Pairing of 22 active electrons in shells on a sphere's surface: quasi-spin bounds

Above one frozen level, the model keeps six levels (l=1, l=2, l=3, l=4, l=5, l=6) at ε = 0, 2, 5, 9, 14, 20 (in model units), with room for Ω = 3, 5, 7, 9, 11, 13 time-reversed pairs. All 22 electrons are paired (seniority 0). With p_j pairs in level j, and S₊ = Σ S_j₊ creating a pair in any state,
H = 4 p₂ + 10 p₃ + 18 p₄ + 28 p₅ + 40 p₆ − G S₊S₋, G = 1.
Bound the lowest energy E in this sector.

Bounds are rounded outwards (lower ones down, upper ones up), and the terms that go into them to the safe side. Gaps come from the printed numbers, unless stated otherwise.

The levels are quasi-spins 3/2, 5/2, 7/2, 9/2, 11/2, 13/2, with S_j₊S_j₋ = p_j(Ω_j − p_j + 1). The Fermi sea p = (3, 5, 3, 0, 0, 0) gives E ≤ 50 − 1·(3·1 + 5·1 + 3·5) = 27. The total quasi-spin is ≤ 24, so its Casimir gives S₊S₋ ≤ 11·38 = 418 and E ≥ 50 − 1·418 = −368. The state φ that attains 418 fills each level to 11/48, and has energy (11/48)·1080 − 418 ≤ −170.5.

Schur complement. The state φ draws 11 of 48 places without replacement, so its energy variance is (11·37/47)·[33120/48 − (1080/48)²] ≤ 1591.2. Orthogonal to φ the quasi-spin is ≤ 23, so S₊S₋ ≤ 10·37 and H ≥ 50 − 1·370 = −320. The lower root of (−170.5 − E)(−320 − E) = 1591.2 gives E ≥ −330.0.

Pair vibrations (RPA). Close the lowest two levels, with eight pairs and energy 20. Let b = S_j₋/√Ω_j above and S_j₊/√Ω_j below. Then b†b is at most the number of excitations and [b, b†] ≤ 1, so Bogoliubov's sum of squares for true bosons, if stable, still bounds H from below. Give the bosons the coupling 0.16, and bound the other 0.84 of G by the Casimir. The modes solve
3/z + 5/(z − 4) + 7/(10 − z) + 9/(18 − z) + 11/(28 − z) + 13/(40 − z) = 1/0.16.
At z = 7.22 the left side is at most 0.416 + 1.553 + 2.518 + 0.835 + 0.530 + 0.397 < 1/0.16, so this chemical potential is stable, and the roots below that are ≤ 0.53 and 6.21. Their shifts from the closed levels give the zero-point energy, and the three extra pairs count at the chemical potential, so E ≥ 20 + 3·7.22 − (0.53 − 0) − (6.21 − 4) − 0.84·418 ≥ −312.2.

Two-level pieces. Write H as a sum of five pieces, each with one step of the spectrum and a share of G, so that E is at least the sum of their minima. With q pairs above level k, a piece is tridiagonal in q, for two quasi-spins that Perron–Frobenius makes maximal.
k | piece | quasi-spins | q | lowest ≥
1 | 4 q − 0.07 S₊S₋ | 3/2, 45/2 | 8 to 11 | 8.56
2 | 6 q − 0.17 S₊S₋ | 4, 20 | 3 to 11 | −22.78
3 | 8 q − 0.25 S₊S₋ | 15/2, 33/2 | 0 to 11 | −55.08
4 | 10 q − 0.29 S₊S₋ | 12, 12 | 0 to 11 | −81.14
5 | 12 q − 0.22 S₊S₋ | 35/2, 13/2 | 0 to 11 | −72.64
Piece 1 has diagonal (10.51, 12.41, 14.59, 17.05) and off-diagonal −0.07·(√999, √1440, √1155). Shifted by −8.56, its pivots are 1.95, 1.34, 0.763, 1.1 > 0.
Summing all five, E ≥ −223.1.

Barta. No off-diagonal element of H is positive, so E is at least the least local energy Hψ/ψ of any ψ > 0. With the amplitude Π x_j^p_j on each placement of the 11 pairs, Hψ/ψ = Σ 2ε_j p_j − G[11 + (Σ p_j/x_j)(Σ (Ω_j − p_j) x_j)]. For x = 1, 0.893, 0.753, 0.627, 0.518, 0.428, the five lowest of the 3,268 fillings p and the highest are
(0, 0, 0, 0, 0, 11): 440 − 1·(11 + 25.701·24.933) ≥ −211.9
(3, 1, 7, 0, 0, 0): 74 − 1·(11 + 13.416·20.477) ≥ −211.8
(0, 0, 7, 4, 0, 0): 142 − 1·(11 + 15.676·21.862) ≥ −211.8
(2, 2, 7, 0, 0, 0): 78 − 1·(11 + 13.536·20.584) ≥ −211.7
(3, 5, 3, 0, 0, 0): 50 − 1·(11 + 12.584·19.917) ≥ −211.7
(3, 2, 0, 0, 0, 6): 248 − 1·(11 + 19.259·22.287) ≥ −192.3
So E ≥ −211.9.

The projected BCS state (S₁₊ + 0.9 S₂₊ + 0.78 S₃₊ + 0.65 S₄₊ + 0.53 S₅₊ + 0.42 S₆₊)¹¹|0⟩/11! has a squared norm of about 1299516, the t¹¹ coefficient of (1 + t)³ (1 + 0.81 t)⁵ (1 + 0.6084 t)⁷ (1 + 0.4225 t)⁹ (1 + 0.2809 t)¹¹ (1 + 0.1764 t)¹³. It has ⟨p⟩ ≈ 1.30, 1.91, 2.21, 2.17, 1.90, 1.50 and, from unrounded values, Σ 2ε_j⟨p_j⟩ ≤ 182.0981 and ⟨S₊S₋⟩ ≥ 385.5149, so E ≤ 182.0981 − 1·385.5149 ≤ −203.416. Barta's least and greatest local energies Hψ/ψ for a converged ψ > 0 (3,268 components, 0.1 s) give −203.442 ≤ E ≤ −203.441, with ⟨p⟩ ≈ 1.30, 1.92, 2.21, 2.16, 1.88, 1.53. That upper bound is a gain of 230.441 on the sea, of which this projected state misses 0.011%.

The column G = 1 gives the gap from each lower bound above to −203.441, as a share of that gain. The other two use their own gains, and retuned, unrounded bounds.
method | G = 0.25 | G = 1 | G = 4 | time
Casimir | 893% | 71% | 14% | <1 ms
Schur | 855% | 55% | 2.5% | <1 ms
bosons | 331% | 47% | 9.6% | 0.2 s
two-level pieces | 192% | 8.5% | 0.38% | 80 ms
Barta | 112% | 3.7% | 0.16% | 70 ms